Freezing one spin at a time: a lower bound for a 10-site piece of the triangular lattice in the Hubbard model

The sites, with one orbital each, lie on a triangular grid:

 1           2
   3   4   5   6   7
     8           9  10

The 13 nearest-neighbour bonds are 3–4–5–6–7, 9–10, 1–3, 2–5, 2–6, 3–8, 4–8, 6–9, 7–9 and 7–10. The Hamiltonian is H = −t Σ hᵢⱼ + U Σ nᵢ↑nᵢ↓, where hᵢⱼ = Σσ (c†ᵢσ cⱼσ + h.c.) hops along a bond. Here t = 1 and U = 1, so energies are in units of t.

We bound E₀, the lowest energy of this finite lattice model with eight electrons, from below using only 10×10 matrices.

Bounds are rounded outwards (lower ones down, upper ones up), unless marked “about”. Gaps and percentages come from the printed numbers.

The one-electron levels are −2.903, −2.289, −1.492, −0.345, 0.404, 0.657, 1, 1.370, 1.646 and 1.951, so eight free electrons close a shell below a gap of 0.749. Minimizing the one-body part and the interaction separately gives about −14.06. From above, the best determinant found gives −12.3562 and a Lanczos vector of spin 0 over 44,100 determinants gives E₀ ≤ −12.4909, a correlation energy of 0.1347.

Every multiplet has a state with four electrons of each spin. Write H = H↑ + H↓, where H↑ has the up spins' one-body terms and half of the interaction. The down electrons don't move in H↑ (a Falicov–Kimball model), so its minimum is found by freezing them on four sites, raising those by 0.5, and filling the lowest four levels. H↓ has the same minimum. There are 210 patterns, in 154 symmetry classes, and all were bounded in interval arithmetic in <0.01 s. These are the lowest eight and the highest two. A bond is cut if just one of its ends holds a frozen electron.

frozen on | equivalent patterns | bonds cut | moving electrons there | energy ≥
{6, 7, 8, 10} | 2 | 7 | 1.11 | −6.4161
{2, 7, 8, 10} | 2 | 7 | 1.12 | −6.4161
{7, 8, 9, 10} | 1 | 4 | 1.18 | −6.4100
{2, 7, 8, 9} | 1 | 8 | 1.13 | −6.4079
{2, 7, 9, 10} | 1 | 4 | 1.19 | −6.4058
{2, 6, 7, 10} | 2 | 5 | 1.16 | −6.4044
{5, 7, 8, 10} | 2 | 8 | 1.14 | −6.4033
{6, 7, 9, 10} | 1 | 2 | 1.22 | −6.3992
{1, 3, 4, 8} | 1 | 1 | 1.82 | −6.0806
{1, 3, 4, 5} | 1 | 4 | 1.82 | −6.0784

With {6, 7, 8, 10} frozen, the filled levels are −2.657, −2.136, −1.341 and −0.283, and the next is 0.671. Before rounding, the filled levels add up to the table's first energy, so E₀ ≥ 2×(−6.4161) = −12.8322. That closes 78% of the distance from −14.06 to the upper bound and leaves 253% of the correlation energy.

Nothing yet makes the frozen and the moving electrons share one density, as the two spins do at Sᶻ = 0 in any multiplet. Adding Σ wᵢ(nᵢ↑ − nᵢ↓) to H↑ and subtracting it from H↓ leaves H unchanged, and keeps the halves mirror images. A moving electron now pays wᵢ and a frozen one −wᵢ. The table gives mean densities per spin and site for the pattern above, each rounded on its own, and tuned values of w, with w₁ = 0.

equivalent sites | frozen | moving | trial state | w
1 | 0 | 0.70 | 0.62 | 0
2 | 0 | 0.41 | 0.36 | −0.18
3 | 0 | 0.46 | 0.47 | −0.1
4 | 0 | 0.50 | 0.45 | −0.13
5 | 0 | 0.42 | 0.39 | −0.15
6 | 1 | 0.31 | 0.37 | −0.17
7, 9 | 1/2 | 0.34 | 0.32 | −0.19
8 | 1 | 0.28 | 0.37 | −0.19
10 | 1 | 0.24 | 0.31 | −0.2

lowest patterns now | bonds cut | filled levels' sum ≥ | Σw over the pattern | energy ≥
{3, 4, 5, 10} | 7 | −6.8481 | −0.58 | −6.2681
{3, 4, 5, 7} | 8 | −6.8372 | −0.57 | −6.2672
{1, 2, 7, 8} | 8 | −6.8264 | −0.56 | −6.2664
{1, 5, 7, 8} | 9 | −6.7962 | −0.53 | −6.2662
{3, 4, 6, 10} | 10 | −6.8650 | −0.6 | −6.2650
{1, 2, 4, 7} | 9 | −6.7630 | −0.5 | −6.2630

So E₀ ≥ 2×(−6.2681) = −12.5362, and the gap shrinks by 87%, to 34% of the correlation energy. For other U and electron numbers N the same steps give:

U | N | a lowest pattern at w = 0 | bonds cut | E₀ ≥ | with tuned w | E₀ ≤ (determinant)
−4 | 8 | {1, 4, 6, 10} | 10 | −23.706 | −23.544 | −21.618
0.5 | 8 | {7, 8, 9, 10} | 4 | −13.424 | −13.257 | −13.202
2 | 8 | {2, 7, 8, 10} | 7 | −11.819 | −11.412 | −10.688
4 | 8 | {2, 7, 8, 10} | 7 | −10.337 | −9.924 | −8.133
8 | 8 | {1, 2, 7, 8} | 8 | −8.764 | −8.356 | −5.647
16 | 8 | {1, 2, 7, 8} | 8 | −7.670 | −7.165 | −4.370
1 | 2 | {1} | 1 | −5.805 | −5.667 | −5.642
1 | 4 | {1, 2} | 3 | −10.261 | −9.991 | −9.921
1 | 6 | {1, 8, 10} | 5 | −12.800 | −12.516 | −12.412
1 | 10 | {2, 3, 4, 7, 9} | 10 | −11.422 | −10.927 | −10.630
1 | 12 | {3, 4, 6, 7, 8, 9} | 6 | −9.094 | −8.525 | −8.159
1 | 14 | {1, 2, 3, 4, 5, 6, 8} | 2 | −5.552 | −5.120 | −4.893